The mixture A₂₀B₃ in a three-dimensional trap, with Gaussian forces

20 bosons A of mass 1 and three bosons B of mass 2 move in ℝ³, each with p²/2m + ½mx² (ħ = ω = 1). A pair at distance r has V = −0.2 exp(−r²) for AA, V = −0.8 exp(−r²) for AB and V = 0 for BB. E is the ground-state energy.

Bounds, including those on the pairs' levels, are rounded outwards (lower ones down, upper ones up). The gap and percentages come from the printed numbers.

The total mass is 20 + 6 = 26. Post's identity makes H − 3/2 a sum of pair terms ½wp² + ½kr² + V, with k = mm′/26 and w = (m + m′)²/(26mm′). Bazley's projection certifies their levels.
pair | number | k | w | √(wk) | first order | level ≥
AA | 190 | 1/26 | 2/13 | 0.07692 | 0.1154 − 0.0385 | 0.0667
AB | 60 | 1/13 | 9/52 | 0.1154 | 0.1731 − 0.2024 | −0.1525
BB | 3 | 2/13 | 2/13 | 0.15385 | 0.2308 + 0 | 0.2307
So E ≥ 1.5 + 190 × 0.0667 − 60 × 0.1525 + 3 × 0.2307 = 5.7151.

The internal kinetic energy of A₂₀ and B₃ can be reshared, since any normalized mix of pᵢ − P/N, pⱼ − P′/N′ and two species' relative momentum is conjugate to r, with P and P′ their total momenta. A share s from N bosons of total mass M gives like pairs w = 4s/M, and n unlike pairs √w = Σ√(s(N − 1)²/Mn) + √((M + M′)²/26MM′n). A gives 0.599 (was 10/13) to AA and 0.401 (was 3/13) to AB; B gives 0.951 (was 10/13) to AB and 0.049 (was 3/13) to BB (0.36 s to optimize).
pair | w, rounded down | √(wk) | first order | level ≥
AA | 0.599 × 1/5 ≥ 0.11980 | 0.06788 | 0.1018 − 0.0435 | 0.0456
AB | [√(0.401 × 361/1200) + √(0.951 × 1/90) + √(13/3600)]² ≥ 0.26031 | 0.1415 | 0.2123 − 0.1672 | −0.0502
BB | 0.049 × 2/3 ≥ 0.032666 | 0.07089 | 0.1063 + 0 | 0.1063
Now E ≥ 1.5 + 190 × 0.0456 − 60 × 0.0502 + 3 × 0.1063 = 7.4709.

From above take exp(−½Σar²), with a = 0.065 for AA, 0.19 for AB and 0.21 for BB. A pair has ⟨r²⟩ = (3/2)R and ⟨exp(−r²)⟩ = (1 + R)^(−3/2), where R is its resistance in a network of conductances a. Modes within A have stiffness 20 × 0.065 + 3 × 0.19 = 1.87 and within B have stiffness 20 × 0.19 + 3 × 0.21 = 4.43. Energies are rounded up.
pair | R | (3/4)a(1/m + 1/m′) | (3/4)kR | ⟨V⟩ | all such pairs
AA | 2/1.87 ≈ 1.0695 | 0.09750 | 0.03086 | −0.06717 | 11.62610
AB | (19/20)/1.87 + (2/3)/4.43 + 1/11.40 ≈ 0.74623 | 0.21375 | 0.04306 | −0.34668 | −5.39220
BB | 2/4.43 ≈ 0.4515 | 0.15750 | 0.05210 | 0 | 0.62880
With the centre of mass, E ≤ 8.3627.

So 7.4709 ≤ E ≤ 8.3627. The gap 0.8918 is 2.7% of the trial state's Σ|⟨V⟩| = 33.6, and resharing closed 66% of Post's. Gaussians of the unrounded widths overshoot the reshared levels by totals of 0.3990 for AA, 0.4923 for AB and 0.0002 for BB, leaving 0.0003 for the trial state's extra kinetic energy and rounding. Without the trap this state has internal energy −1.740 or less, so some of the atoms bind by themselves.

Changing only AB gives:
V for AB | A's share to AB | Post | reshared | upper
0.8 exp(−r²) | 0.075 | 32.085 | 33.129 | 36.583
−0.4 exp(−r²) | 0.27 | 17.211 | 17.392 | 18.046
−1.6 exp(−r²) | 0.57 | −23.277 | −15.880 | −14.805